The three lowest ¹D° levels of C⁴⁺, with the nucleus screened at κ = 0.01

Two electrons move in continuous space around a fixed nucleus of charge 6. In atomic units,
H = p₁²/2 + p₂²/2 − 6exp(−0.01r₁)/r₁ − 6exp(−0.01r₂)/r₂ + 1/r₁₂.
The ¹D° sector has L = 2, odd parity and symmetry in the positions of 1 and 2. It has no s orbitals, so its continuum starts at E∞, the screened 2p energy of C⁵⁺. Enclose its lowest levels E₁ ≤ E₂ ≤ E₃, relative to the binding energies Bₖ = E∞ − Eₖ, taking the bound on E₄ from a homotopy.

Bounds and the final ranges are rounded outwards (lower ends down, upper ends up), but Ritz values along the path to the nearest. Gaps, shortfalls and margins come from the printed numbers, unless stated otherwise.

The start. Dropping 1/r₁₂ leaves H(0), two electrons in −6exp(−0.01r)/r. Counting nodes in interval arithmetic gives −4.4402491733 ≤ E∞ ≤ −4.4402491731. Every other orbital with l ≥ 1 lies above −2.0, and twice that exceeds E∞, so below E∞ one electron stays in 2p. Screening raises a level by between 0 and 0.06:
orbital | Coulomb | screened ≥ | Coulomb + 0.06
3d | −2.00000 | −1.94055 | −1.94000
4d | −1.12500 | −1.06606 | −1.06500
5d | −0.72000 | −0.66173 | −0.66000
6d | −0.50000 | −0.44252 | −0.44000
7d | −0.36735 | −0.31075 | −0.30735
8d | −0.28125 | −0.22570 | −0.22125
9d | −0.22222 | −0.16777 | −0.16222
10d | −0.18000 | −0.12680 | −0.12000
11d | −0.14876 | −0.09690 | −0.08876
12d | −0.12500 | −0.07450 | −0.06500
Adding E∞, the lowest ¹D° levels of H(0) are at least −6.3808 (2p3d), −5.5064 (2p4d), −5.1020 (2p5d), −4.8828 (2p6d), −4.7510 (2p7d), −4.6660 (2p8d), −4.6081 (2p9d), −4.5671 (2p10d), −4.5372 (2p11d) and −4.5148 (2p12d).

The homotopy. H(t) = H(0) + t/r₁₂ increases with t, so a lower bound on a level holds for all later t. Each step picks a t at which level j is still under the known bound ρ on level j + 1, and bounds level j by Temple's inequality, Eⱼ ≥ ⟨H⟩ − σ²/(ρ − ⟨H⟩), for a function of 174 terms with variance σ². It starts from H(0)'s level 6, and rounds each bound down:
t | known | ⟨H(t)⟩ | σ² | new
0.775 | E₆ ≥ −4.666 | −4.66678 | 4.59e-7 | E₅ ≥ −4.6674
1 | E₅ ≥ −4.6674 | −4.73833 | 1.00e-6 | E₄ ≥ −4.7384
So the index falls from 6 to 4, and that level's Ritz value at t = 1 is −4.7383.

The lowest Ritz values along the path, in the homotopy's space of 174 terms:
t | E₁ | E₂ | E₃ | E₄ | E₅
0 | −6.3808 | −5.5063 | −5.1019 | −4.8827 | −4.7510
0.25 | −6.2424 | −5.4238 | −5.0478 | −4.8446 | −4.7227
0.5 | −6.1071 | −5.3438 | −4.9954 | −4.8078 | −4.6955
0.75 | −5.9751 | −5.2664 | −4.9449 | −4.7723 | −4.6693
1 | −5.8464 | −5.1916 | −4.8963 | −4.7383 | −4.6442

Temple and Lehmann. Take the bound on E₄ as ρ = −4.7384. No level lies between E₃ and ρ, so (H − E₃)(H + 4.7384) ≥ 0. Any ψ with ⟨H⟩ < −4.7384 and variance σ² then gives E₃ ≥ ⟨H⟩ − σ²/(−4.7384 − ⟨H⟩). Temple's bound uses the third Rayleigh–Ritz function, and Lehmann's the function that maximizes the right-hand side, among
ψ = [Aw₂P(Ω) + Aw₁P(Ω − 2)] exp(−3r₁ − 1.3r₂) + Aw₂P(Ω − 2) exp(−4.5r₁ − 4.5r₂) + (1 ↔ 2),
where wⱼ = xⱼ + iyⱼ, A = w₁z₂ − z₁w₂, and each P(n) is any polynomial of degree n in r₁, r₂, r₁₂ (absent for n < 0). The table gives the Ritz upper bound, that function's variance, the two lower bounds, and the gap from Lehmann to Ritz.
Ω | terms | Ritz | σ² | Temple | Lehmann | gap/B₃ | seconds
1 | 4 | −2.56 | 4.05 | – | – | – | 0.07
2 | 12 | −4.804 | 0.140 | −7.0 | −5.20 | 0.87 | 0.2
3 | 28 | −4.886 | 0.0258 | −5.07 | −4.914 | 0.061 | 0.3
4 | 55 | −4.8956 | 0.00304 | −4.915 | −4.8969 | 0.0029 | 0.6
5 | 96 | −4.896297 | 2.45e-4 | −4.8979 | −4.896379 | 1.8e-4 | 2
6 | 154 | −4.8963334 | 1.15e-5 | −4.896407 | −4.8963371 | 8.1e-6 | 3
Up to Ω = 1 the Ritz value exceeds −4.7384, so no lower bound is given. Interval arithmetic certifies −4.8963371 ≤ E₃ ≤ −4.8963334, and the upper bound gives the scale B₃ ≈ 0.4561.

A certificate of 10 terms:
ψ = (1 + 0.144r₁₂ − 0.417r₂² − 0.0959r₂r₁₂ + 0.0823r₂³ + 0.0141r₂²r₁₂) Aw₂ exp(−3r₁ − 1.3r₂) + (−0.127 + 0.0378r₂) Aw₁ exp(−3r₁ − 1.3r₂) + (2.2r₂ + 2.22r₁) Aw₂ exp(−4.5r₁ − 4.5r₂) + (1 ↔ 2)
has ⟨H⟩ ≈ −4.8830 and σ² ≈ 0.00492. Subtracting 0.00492/0.1446 gives E₃ ≥ −4.918, which is 0.048 B₃ short of the upper bound. Refitting without each term in turn, with unrounded coefficients, multiplies the shortfall by 11, 1.8, 13, 1.8, 15, 1.6, 1.6, 1.4, 1.7, 1.6.

Where the slack in E₃ is. By quadrature, each range of the larger distance holds these shares of the Ritz function's probability and variance:
max(r₁, r₂) | probability at Ω = 5 | σ² at Ω = 2 | σ² at Ω = 5
below 0.3 | < 0.1% | 3.9% | 32.8%
0.3 to 2 | 5.9% | 73.5% | 42.8%
2 to 7 | 41.9% | 18.1% | 17.5%
7 to 20 | 52.2% | 4.5% | 6.9%
above 20 | < 0.1% | < 0.1% | < 0.1%

Level 2. The lower bound on E₃, rounded down, now serves as ρ = −4.897, with
ψ = [Aw₂P(Ω) + Aw₁P(Ω − 2)] exp(−3r₁ − 1.6r₂) + Aw₂P(Ω − 2) exp(−4.5r₁ − 4.5r₂) + (1 ↔ 2).
Ω | terms | Ritz | σ² | Temple | Lehmann | gap/B₂ | seconds
1 | 4 | −5.11 | 0.0822 | −5.50 | −5.49 | 0.51 | 0.04
2 | 12 | −5.185 | 0.0180 | −5.248 | −5.202 | 0.023 | 0.2
3 | 28 | −5.19135 | 0.00135 | −5.1960 | −5.19194 | 7.9e-4 | 0.3
4 | 55 | −5.191611 | 8.37e-5 | −5.19190 | −5.191665 | 7.2e-5 | 0.6
5 | 96 | −5.1916207 | 3.16e-6 | −5.191632 | −5.1916254 | 6.3e-6 | 1
6 | 154 | −5.191620935 | 2.41e-7 | −5.19162176 | −5.19162140 | 6.2e-7 | 3
At Ω = 2, by the unrounded values, Lehmann gives up about 0.0048 in ⟨H⟩ to cut σ² from 0.0180 to 0.00608. So −5.19162140 ≤ E₂ ≤ −5.191620935, and the upper bound gives the scale B₂ ≈ 0.7514.

A certificate of 9 terms:
ψ = (1 − 0.41r₂ + 0.095r₁₂ + 0.061r₂² − 0.0033r₁r₂ − 0.038r₂r₁₂ + 0.0062r₁r₁₂ − 0.035r₂³ − 0.00087r₁r₂r₁₂) Aw₂ exp(−3r₁ − 1.6r₂) + (1 ↔ 2)
has ⟨H⟩ ≈ −5.19056 and σ² ≈ 0.00120. Subtracting 0.00120/0.29356 gives E₂ ≥ −5.1947, which is 0.0041 B₂ short of the upper bound. Refitted without each term in turn, the shortfall grows by factors of 51, 9.1, 5.2, 1.4, 1.0, 4.9, 1.1, 5.4, 1.0.

Uncertified moments of three trial functions for E₂, where a cusp is the mean logarithmic slope of ψ/A at contact:
function | Ritz, Ω = 2 | Lehmann, Ω = 2 | Ritz, Ω = 6
⟨r₁⟩ = ⟨r₂⟩ | 2.311 | 2.216 | 2.441
⟨r₁₂⟩ | 3.919 | 3.741 | 4.171
⟨1/r₁₂⟩ | 0.3097 | 0.3304 | 0.2939
cusp in r₁ (Kato's value: −3) | −3.029 | −3.002 | −3.000

Level 1. The lower bound on E₂, rounded down, now serves as ρ = −5.192, with
ψ = [Aw₂P(Ω) + Aw₁P(Ω − 2)] exp(−3r₁ − 2.2r₂) + Aw₂P(Ω − 2) exp(−4.5r₁ − 4.5r₂) + (1 ↔ 2).
Ω | terms | Ritz | σ² | Temple | Lehmann | gap/B₁ | seconds
0 | 1 | −5.76 | 0.150 | −6.03 | −6.03 | 0.19 | 0.04
1 | 4 | −5.8394 | 0.0206 | −5.872 | −5.855 | 0.011 | 0.05
2 | 12 | −5.84616 | 0.001665 | −5.8488 | −5.84680 | 4.6e-4 | 0.2
3 | 28 | −5.846404 | 9.64e-5 | −5.84656 | −5.846451 | 3.3e-5 | 0.4
4 | 55 | −5.84641133 | 5.62e-6 | −5.8464200 | −5.8464176 | 4.5e-6 | 0.6
5 | 96 | −5.84641152 | 7.89e-7 | −5.8464128 | −5.84641243 | 6.5e-7 | 2
So −5.84641243 ≤ E₁ ≤ −5.84641152, and the upper bound gives the scale B₁ ≈ 1.406.

A certificate of 8 terms:
ψ = (1 + 0.36r₂ + 0.14r₁₂ − 0.049r₁r₂ + 0.051r₁r₁₂ − 0.014r₁₂² + 0.051r₂³) Aw₂ exp(−3r₁ − 2.2r₂) + (−0.011r₂) Aw₁ exp(−3r₁ − 2.2r₂) + (1 ↔ 2)
has ⟨H⟩ ≈ −5.846256 and σ² ≈ 7.06e-4. Subtracting 7.06e-4/0.654256 gives E₁ ≥ −5.84734, which is 6.6e-4 B₁ short of the upper bound. Refitted without each term in turn, the shortfall grows by factors of 90, 17, 5.4, 1.7, 1.8, 1.4, 7.0, 1.1.

What mattered for E₁. With the space at Ω = 4 restricted in one way at a time, the unrounded bounds lie this far from the unrounded Ritz value at Ω = 5, in units of B₁:
restriction | terms | Ritz above | Lehmann below
full space | 55 | 1.4e-7 | 4.3e-6
without exp(−4.5r₁ − 4.5r₂) | 45 | 3.0e-7 | 5.3e-6
no r₁₂ in P | 27 | 0.0012 | 0.0084
even powers of r₁₂ in P | 36 | 5.9e-5 | 0.0015
P linear in r₁₂ | 43 | 7.1e-6 | 1.4e-4
P quadratic in r₁₂ | 51 | 2.9e-7 | 9.9e-6
only the factor Aw₂ | 45 | 2.7e-7 | 5.4e-6

What the starting level buys:
start at t = 0 | steps in t | E₄ ≥ | margin over E₃'s upper bound, in B₃
E₄ ≥ −4.8828 | none | −4.8828 | 0.030
E₅ ≥ −4.751 | 0.9 | −4.753 | 0.31
E₆ ≥ −4.666 | 0.775, 1 | −4.7384 | 0.35
E₇ ≥ −4.6081 | 0.68, 1, 1 | −4.7384 | 0.35
E₈ ≥ −4.5671 | 0.605, 1, 1, 1 | −4.7384 | 0.35
E₉ ≥ −4.5372 | 0.545, 1, 1, 1, 1 | −4.7384 | 0.35
E₁₀ ≥ −4.5148 | 0.49, 0.98, 1, 1, 1, 1 | −4.7384 | 0.35

What follows. One unit of energy is about 27.211 eV, and the approximate values come from the lower ends. The last 2 columns show how far each lower bound falls short of the best upper one, divided by that level's scale.
k | Bₖ | ≈ Bₖ in eV | H(0) | Lehmann
1 | 1.40616234 to 1.40616326 | 38.3 | 0.38 | 6.5e-7
2 | 0.751371761 to 0.751372227 | 20.4 | 0.42 | 6.2e-7
3 | 0.4560842 to 0.4560880 | 12.4 | 0.45 | 8.1e-6
The fourth ¹D° level is bound by at most 0.30.